Weighted Anderson clusters for the spin-(1, ½) Heisenberg two-leg ladder with four-spin exchange

Each cell n ∈ ℤ has spins aₙ and bₙ of lengths 1 and ½ (ħ = 1), and

H = Σₙ [aₙ·aₙ₊₁ + bₙ·bₙ₊₁ + 2 aₙ·bₙ + 0.5 (aₙ·aₙ₊₁)(bₙ·bₙ₊₁)].

Bound the ground-state energy per cell, e, by sharing each coupling among its copies in a finite cluster, equally and then optimally.

Gaps come from the printed, rounded bounds.

If the translates of K add up to H, then e is at least K's lowest level. All bounds are verified and rounded outwards. On the consecutive sites a₁, b₁, a₂, b₂ (written a₁…b₂), equal shares give

K = a₁·a₂ + b₁·b₂ + a₁·b₁ + a₂·b₂ + (1/2) (a₁·a₂)(b₁·b₂).

For total spin 0, with a₁ + b₁ of length ½ or 3/2, the matrix is [[−13/4, −3√2/8], [−3√2/8, −5/8]]. The sectors of K begin at −(31 + 3√57)/16 ≈ −3.3531 for total spin 0 (2 multiplets), −2.681 for 1 (4), −0.968 for 2 (3) and 2.375 for 3 (1). So e ≥ −3.354.

On a₁…a₃, equal shares give

K = (1/2) [a₁·a₂ + a₂·a₃ + (a₁·a₂)(b₁·b₂)] + b₁·b₂ + a₁·b₁ + a₂·b₂.

The sectors of K begin at −2.533 for total spin 0 (4 multiplets), −3.0581 for 1 (9), −2.135 for 2 (8), −0.658 for 3 (4) and 2.375 for 4 (1). So e ≥ −3.059.

The lowest multiplet has ⟨a₁·a₂⟩ = −1.15 and ⟨a₂·a₃⟩ = −1.39; ⟨a₁·b₁⟩ = −0.94 and ⟨a₂·b₂⟩ = −0.84. To first order, moving part of a positive coupling to a copy with a higher mean raises the level. Optimizing and rounding gives

K = 0.6 a₁·a₂ + 0.4 a₂·a₃ + b₁·b₂ + 0.6 a₁·b₁ + 1.4 a₂·b₂ + 0.5 (a₁·a₂)(b₁·b₂).

The sectors of K begin at −2.529 for total spin 0, −3.033 for 1, −2.415 for 2, −0.961 for 3 and 2.375 for 4. So e ≥ −3.033. This cluster's −3.031 in the table below uses the shares before rounding.

Matrix-product states of bond dimension χ give e ≤ −2.750 (χ = 2), −2.867 (χ = 4), −2.894 (χ = 8), −2.898 (χ = 16) and −2.899 (χ = 32 to 48). For 10 of the 14 clusters tried, picked by their results, the table has the lower bound with equal shares, that level's total spin, and the bound with optimized shares. A gap is the distance to −2.899 as a fraction of |e| ≈ 2.899.

cluster | spins | states | equal shares | total spin | gap | optimized | gap | time
a₁…b₂ | 4 | 36 | −3.354 | 0 | 16% | −3.354 | 16% | 0.01 s
a₁…a₃ | 5 | 108 | −3.059 | 1 | 5.5% | −3.031 | 4.6% | 0.02 s
a₁…b₃ | 6 | 216 | −3.071 | ½ | 5.9% | −3.021 | 4.2% | 0.06 s
a₁…a₄ | 7 | 648 | −3.057 | ½ | 5.5% | −2.994 | 3.3% | 0.2 s
a₁…b₄ | 8 | 1296 | −3.068 | 0 | 5.8% | −2.993 | 3.2% | 0.4 s
b₁…b₅ | 9 | 2592 | −3.044 | ½ | 5.0% | −2.984 | 2.9% | 0.7 s
a₁…a₅ | 9 | 3888 | −2.994 | 1 | 3.3% | −2.948 | 1.7% | 0.8 s
a₁…b₅ | 10 | 7776 | −2.999 | ½ | 3.4% | −2.946 | 1.6% | 1 s
b₁…a₆ | 10 | 7776 | −2.989 | 3/2 | 3.1% | −2.946 | 1.6% | 2 s
b₁…b₆ | 11 | 15552 | −2.989 | 1 | 3.1% | −2.944 | 1.6% | 8 s

So −2.944 ≤ e ≤ −2.899. The lower bound comes from the row b₁…b₆, whose shares are listed below. On b₁…b₅ optimizing gains 0.060. With the rest kept equal, reweighting aₙ·aₙ₊₁ and bₙ·bₙ₊₁ alone recovers 40% of the unrounded gain; aₙ·bₙ alone, 37%; (aₙ·aₙ₊₁)(bₙ·bₙ₊₁) alone, 0.9% (separate gains need not add up).

On b₁…b₆, the rounded shares below, listed from left to right, prove e ≥ −2.944. At the optimum, some state of the lowest level gives all copies of a term one mean. The means are uncertified.

term | copies' means at equal shares | new shares | common mean at the optimum | trial state
aₙ·aₙ₊₁ | −1.29, −1.11, −1.10, −1.29 | 0.17, 0.34, 0.34, 0.15 | −1.152 | −1.110
bₙ·bₙ₊₁ | −0.29, −0.19, −0.22, −0.22, −0.19 | 0.05, 0.25, 0.31, 0.28, 0.11 | −0.211 | −0.208
aₙ·bₙ | −0.90, −0.85, −0.88, −0.85, −0.97 | 0.16, 0.56, 0.73, 0.48, 0.07 | −0.899 | −0.899
(aₙ·aₙ₊₁)(bₙ·bₙ₊₁) | 0.40, 0.42, 0.42, 0.43 | 0.13, 0.16, 0.14, 0.07 | 0.438 | 0.432

Periodic rings have the uncertified energies per cell −2.9890 for 4 cells (below [−2.944, −2.899]), −2.7573 for 5 (above) and −2.9369 for 6 (inside).

With coupling J on (aₙ·aₙ₊₁)(bₙ·bₙ₊₁), the cluster a₁…a₃ has these rounded best shares. The upper bounds use χ ≤ 16.

J | equal-share bound | shares of aₙ·aₙ₊₁ | aₙ·bₙ | e ≥ | e ≤
0.25 | −3.181 | 0.5, 0.5 | 0.6, 1.4 | −3.164 | −3.010
0.75 | −2.965 | 0.6, 0.4 | 0.6, 1.4 | −2.927 | −2.795
1 | −2.898 | 0.6, 0.4 | 0.6, 1.4 | −2.850 | −2.702
1.5 | −2.849 | 0.6, 0.4 | 0.7, 1.3 | −2.776 | −2.559